The monomer–dimer gas on a three-dimensional net with coordination 6

The infinite net has sites A and B in each cell (r₁,r₂,r₃). The bonds are A–B, A–B(−1,0,0), A–B(0,−1,0), A–B(0,0,−1), A–B(−1,−1,0), A–B(0,−1,−1) and their translates, where a bare letter means cell 0. Dimers cover bonds, no two sharing a site, with activity z = 2. Bound the pressure p = lim (ln Z)/N per site.

Bounds are rounded outwards (lower ones down, upper ones up), and the gaps between them come from the printed numbers.

By Heilmann–Lieb the matching polynomial's roots are real, with squares x ≤ 4(6 − 1) = 20. So p is the mean of g(x) = ½ ln(1 + 2x), whose derivatives alternate in sign. By Godsil, ⟨xᵏ⟩ counts closed walks of length 2k on the tree of self-avoiding paths.

From any site, the paths of 1, 2, … steps number 6, 30, 150, 726, 3534, and the closed walks of 2, 4, … steps 6, 6² + 6×5 = 66, 6³ + 2×6×30 + 6×5² + 150 = 876, then 12762 and 196596.
With six rings of 4 bonds per cell, the mean first departs from that on the tree of all non-reversing paths at k = 4: 12786 − 8×6/2 = 12762.

For k = 0, 1, …, the moments mₖ = ⟨xᵏ⟩ begin 1, 6, 66, 876, 12762, 196596, 3143340, 51612168. The means of (20 − x)xᵏ begin 14, 54, 444, 4758, 58644, 788580.

A Gauss, Radau or Lobatto rule replaces the spectrum by a few weighted nodes with the same moments up to order K, fixing none, one or both ends of x's range as nodes. The others are the roots of a polynomial that is orthogonal under the weight which vanishes at those ends. The rule integrates a Hermite interpolant of g, whose remainder has one sign, so rules with a node at 0 give lower bounds and the others upper bounds.
K = 1: Lobatto gives (7/10) g(0) + (3/10) g(20), so p ≥ 0.557.
   Gauss gives g(6), so p ≤ 1.283.
K = 2: Radau gives (5/11) g(0) + (6/11) g(11), so p ≥ 0.855.
   Radau gives (98/113) g(27/7) + (15/113) g(20) ≈ 0.9388 + 0.2465, so p ≤ 1.186.
K = 3: Lobatto gives (55/148) g(0) + 0.5576 g(74/9) + (15/212) g(20) ≈ 0 + 0.797 + 0.131, so p ≥ 0.928.
   Gauss, from the roots of x² − 16x + 30, gives 0.6715 g(8 − √34) + 0.3285 g(8 + √34) ≈ 0.5623 + 0.5512, so p ≤ 1.114.
K = 4: Radau, from the roots of 25x² − 521x + 2081, gives (605/2081) g(0) + 0.49277 g(5.3865) + 0.21650 g(15.454) ≈ 0 + 0.6075 + 0.3749, so p ≥ 0.982.
   Radau, from the roots of 25x² − 323x + 453, gives 0.5842 g(1.601) + 0.37443 g(11.32) + (5/121) g(20) ≈ 0.4193 + 0.5921 + 0.0767, so p ≤ 1.089.
K = 5: Lobatto, from the roots of 1661x² − 29284x + 94427, gives 0.25317 g(0) + 0.45588 g(4.248) + 0.26529 g(13.38) + 0.025659 g(20) ≈ 0 + 0.5131 + 0.4409 + 0.0476, so p ≥ 1.001.
   Gauss, from the roots of 605x³ − 15570x² + 97749x − 88854, gives 0.484577 g(1.09035) + 0.36392 g(8.1814) + 0.15150 g(16.464) ≈ 0.2804 + 0.5194 + 0.2670, so p ≤ 1.067.
K = 6: Radau, from the roots of 14809x³ − 452451x² + 3879258x − 8112735, gives 0.2128 g(0) + 0.39947 g(3.096) + 0.27636 g(10.33) + 0.11139 g(17.12) ≈ 0 + 0.394 + 0.425 + 0.198, so p ≥ 1.017.
   Radau, from the roots of 239063x³ − 5367747x² + 28487166x − 20892075, gives 0.4341 g(0.8707) + 0.3541 g(6.781) + 0.1953 g(14.80) + 0.01648 g(20) ≈ 0.219 + 0.474 + 0.334 + 0.031, so p ≤ 1.058.

Gaps are relative to the last row's midpoint, p ≈ 1.04, and K = 9 is skipped.
K | p ≥ | p ≤ | gap/p
6 | 1.017 | 1.058 | 3.9%
7 | 1.023 | 1.050 | 2.6%
8 | 1.029 | 1.047 | 1.7%
10 | 1.0343 | 1.0416 | 0.70%
11 | 1.0353 | 1.0402 | 0.47%
These rules and 11 exact moments took 2 s. The Mayer series begins 6 − 66 + 1168 − 25524 ≈ −24416, with growing terms. Over a range of z, K = 8 gives:
z | p ≥ | p ≤
1/2 | 0.56542 | 0.56633
1 | 0.7835 | 0.7885
2 | 1.029 | 1.047
4 | 1.294 | 1.335
8 | 1.570 | 1.646
20 | 1.943 | 2.080

The covered share of the sites is ρ = ⟨zx/(1 + zx)⟩. Its derivatives in x alternate too, and the rules without the top node are Padé approximants. These are the first few.
ρ ≤ 6z/(1 + 6z) ≤ 0.9231
ρ ≥ 6z/(1 + 11z) ≥ 0.5217
ρ ≤ (6z + 30z²)/(1 + 16z + 30z²) ≤ 0.8628
ρ ≥ (150z + 1476z²)/(25 + 521z + 2081z²) ≥ 0.6606
ρ ≤ (3630z + 53490z² + 88854z³)/(605 + 15570z + 97749z² + 88854z³) ≤ 0.8223
K = 11 gives 0.756 ≤ ρ ≤ 0.776. The Bethe approximation, which ignores rings, gives p ≈ 1.0363, and that is not excluded by the bounds. As z → ∞, the upper rule for ½⟨ln x⟩ puts the entropy of close-packed dimers at most 0.5347 per site, where the Brègman–Kahn–Lovász bound ln(6!)/12 is 0.5483.